Diffusion coefficient of an exclusion process whose hops depend on four neighbours

Each site of an infinite chain is empty (0) or holds a particle (1). Strings of adjacent sites change at these rates:
001000 ⇌ 000100: 1 both ways
001001 ⇌ 000101: 5 both ways
001010 ⇌ 000110: 5 both ways
001011 ⇌ 000111: 1 both ways
011000 ⇌ 010100: 5 both ways
011001 ⇌ 010101: 1 both ways
011010 ⇌ 010110: 1 both ways
011011 ⇌ 010111: 1 both ways
101000 ⇌ 100100: 5 both ways
101001 ⇌ 100101: 1 both ways
101010 ⇌ 100110: 1 both ways
101011 ⇌ 100111: 1 both ways
111000 ⇌ 110100: 1 both ways
111001 ⇌ 110101: 1 both ways
111010 ⇌ 110110: 1 both ways
111011 ⇌ 110111: 1 both ways
In equilibrium the sites are independent, and 0, 1 have probabilities 1/3, 2/3. Particles are conserved, so there is no gap: if nothing else is conserved, hydrodynamics predicts that a wave of small wave number k relaxes at the rate Dk². Bound the Green–Kubo coefficient D.

Bounds are rounded outwards (lower ones down, upper ones up). Percentages come from the printed bounds, and the one after “at least” is rounded down.

The density is 2/3, and the particle number's variance per site is χ = 2/9. By the Varadhan–Spohn formula, Dχ is the infimum of ΣPc(d + δG)². The sum is over the forward moves, of probability P, rate c and particle displacement d, and δG is the change in any weighted count G of local patterns. G = 0 gives Dχ ≤ (2/729) + (4/729)(5) + (4/729)(5) + (8/729) + (4/729)(5) + (8/729) + (8/729) + (16/729) + (4/729)(5) + (8/729) + (8/729) + (16/729) + (8/729) + (16/729) + (16/729) + (32/729) = 226/729, so D ≤ 113/81.

Upper bounds. Let N count a pattern, with * for any site. Scaling one count optimally removes b²/A, where b = ΣPc·d·δG and A = ΣPc·δG². For G = N(1*111) − N(111*1), the flux Pc, in units of 1/59049, splits by (d, δG) as (1, −1): 2432, (1, 0): 12450, (1, 1): 3264, (1, 2): 160. The distinct gains from a pattern of up to 5 sites that contains no 0, alone or less its mirror image:
G | b | A | D ≤
N(1**11) | 64/6561 | 0.2113 | 1.394
N(1*111) | 64/6561 | 640/6561 | 1.391
N(1**11) − N(11**1) | 128/6561 | 0.1290 | 1.382
N(1*111) − N(111*1) | 128/6561 | 704/6561 | 1.380
Together, N(1*111) − N(111*1) and N(1*11) − N(11*1) have A = [[704,512], [512,1104]]/6561 and b = (128/6561, 0). The weights −A⁻¹b = (−138/503, 64/503) remove b·A⁻¹b, and give D ≤ 1.371.

Lower bounds. Take other reversible rates a, of either sign, on the same moves, such that forward minus backward rates in a window equal h(window less its last site) − h(window less its first). Then ΣPa·δG = 0 for every G, and Cauchy–Schwarz gives Dχ ≥ (ΣPad)²/Σ(Pa²/c).
With each rule padded to 6 sites, take a = 19 for 001000→000100, 15 for 001001→000101, 13 for 001010→000110, 12 for 001011→000111, 13 for 011000→010100, 9 for 011001→010101, 10 for 011010→010110, 9 for 011011→010111, 15 for 101000→100100, 11 for 101001→100101, 9 for 101010→100110, 8 for 101011→100111, 12 for 111000→110100, 8 for 111001→110101, 9 for 111010→110110, 8 for 111011→110111. Then h = 19[**1**] − 4[**1*1] − 6[**11*] + 3[**111] + 4[*1**1] + 2[*1*1*] − 3[*1*11] − 6[*11**] + 3[*111*] + 4[1**1*] − 4[1*1**] − 3[11*1*] + 3[111**], where brackets test a pattern. So Dχ ≥ (58/27)²/(18.393), and D ≥ 1.128.

Optimizing over all patterns, or all such rates, within a window:
sites | independent choices of a | D ≥ | D ≤ | seconds
2 | – | – | 1.396 | <0.01
3 | – | – | 1.396 | <0.01
4 | – | – | 1.396 | <0.01
5 | – | – | 1.371 | 0.01
6 | 4 | 1.129 | 1.257 | 0.05
7 | – | – | 1.247 | 0.2
8 | 10 | 1.134 | 1.244 | 0.8
10 | 32 | 1.162 | – | 1

So 1.162 ≤ D ≤ 1.244, a width of 6.6% of the upper bound. The uncorrelated estimate G = 0 is too high by at least 12%. With the same rates at other densities (a on 8 sites, G on 7):
density | bound from G = 0 | D ≥ | D ≤
2/11 | 2.594 | 1.837 | 2.258
2/5 | 2.383 | 1.549 | 1.971
6/7 | 1.040 | 1.012 | 1.021
18/19 | 1.003 | 1.000 | 1.001